Lowest level of a nonomino with free and hard walls

· · A · ·
· B C D ·
E F G H I

In the union of these 9 unit squares, a particle has the energy ∫|∇ψ|² + ∮αψ², so that ∂ψ/∂n + αψ = 0 on the boundary. Here α = ∞ (hard, ψ = 0) along the top of D; and α = 0 (free, or Neumann) on every other wall. Bound the lowest eigenvalue λ, in the continuum. How does λ respond to a change of one wall?

Bounds are rounded outwards (lower ones down, upper ones up). Gaps come from the printed bounds.

Along a straight run of squares, the energy per unit probability is at least the lowest level of an interval with the same length and end coefficients.

direction | runs | length | α at the ends | level ≥
along x | A | 1 | 0, 0 | 0
along x | BCD | 3 | 0, 0 | 0
along x | EFGHI | 5 | 0, 0 | 0
along y | ACG | 3 | 0, 0 | 0
along y | BF | 2 | 0, 0 | 0
along y | DH | 2 | 0, ∞ | 0.616
along y | E, I | 1 | 0, 0 | 0

No square's two runs are cheaper than A's, so slicing gives only λ ≥ 0.

From above, try a piecewise bilinear ψ with these corner values:

 ·  ·  5  7  ·  ·
 · 15 10  0  0  ·
20 17 13 10  9 12
20 18 15 12 12 12

Summed over A to I, ∫|∇ψ|² = (246 + 160 + 556 + 544 + 40 + 88 + 78 + 40 + 36)/6 = 298 and ∫ψ² = (1176 + 6886 + 2716 + 1084 + 12676 + 8974 + 5664 + 4180 + 4572)/36 = 3994/3. So λ ≤ 447/1997 ≤ 0.2239.

Hersch's method gives each shared edge its own number p, and adds p∫ψ² over that edge to the energy on one side and −p∫ψ² on the other, which changes nothing in total. Each square then separates into intervals with these Robin coefficients at their ends (α at walls), and λ is at least the lowest square's level. The table gives each interval's two coefficients and its ground state, with rounded constants and coordinates measured within the square, and adds up the exact levels, each rounded down.

square | x ends: ground state | y ends: ground state | level ≥
A | (0, 0): 1 | (0.12, 0): cos(0.340(1−y)) | 0.115
B | (0, 0.2): cos(0.433x) | (−0.07, 0): cosh(0.268(1−y)) | 0.187 − 0.072 = 0.115
C | (−0.2, 0.91): cos(0.652x + 0.30) | (−0.18, −0.12): cosh(0.556(1−y) − 0.22) | 0.424 − 0.309 = 0.115
D | (−0.91, 0): cosh(1.12(1−x)) | (−0.49, ∞): sin(1.18(1−y)) | −1.265 + 1.382 = 0.117
E | (0, 0.12): cos(0.340x) | (0, 0): 1 | 0.115
F | (−0.12, 0.19): cos(0.215x + 0.51) | (0, 0.07): cos(0.262y) | 0.046 + 0.068 = 0.114
G | (−0.19, 0.17): cosh(0.229(1−x) + 0.95) | (0, 0.18): cos(0.412y) | −0.053 + 0.169 = 0.116
H | (−0.17, −0.12): cosh(0.546(1−x) − 0.22) | (0, 0.49): cos(0.648y) | −0.298 + 0.419 = 0.121
I | (0.12, 0): cos(0.340(1−x)) | (0, 0): 1 | 0.115

Hence λ ≥ 0.114, set by F. Subdividing tightens this. Each row below uses the optimal p on its grid for the lower bound, and Rayleigh–Ritz with piecewise biquadratic functions for the upper one. Graded parts grow as 1:3:5:… from both ends.

parts per side | numbers p | functions | lower | upper | gap/upper | time
1 | 10 | 50 | 0.116 | 0.188 | 38% | 10 ms
2 equal | 56 | 172 | 0.133 | 0.179 | 26% | 20 ms
4 graded | 256 | 632 | 0.150 | 0.171 | 12% | 50 ms
8 graded | 1088 | 2416 | 0.1588 | 0.1673 | 5.1% | 0.2 s
16 graded | 4480 | 9440 | 0.1625 | 0.1660 | 2.1% | 0.7 s

With a single wall changed, the same two methods give these enclosures of λ, for six of the twelve walls.

wall | α | lower | upper
right of I | 0 → ∞ | 0.2043 | 0.2096
right of A | 0 → ∞ | 0.2078 | 0.2084
top of I | 0 → ∞ | 0.2171 | 0.2232
top of A | 0 → ∞ | 0.2016 | 0.2038
top of E | 0 → ∞ | 0.350 | 0.362
left of E | 0 → ∞ | 0.2994 | 0.3067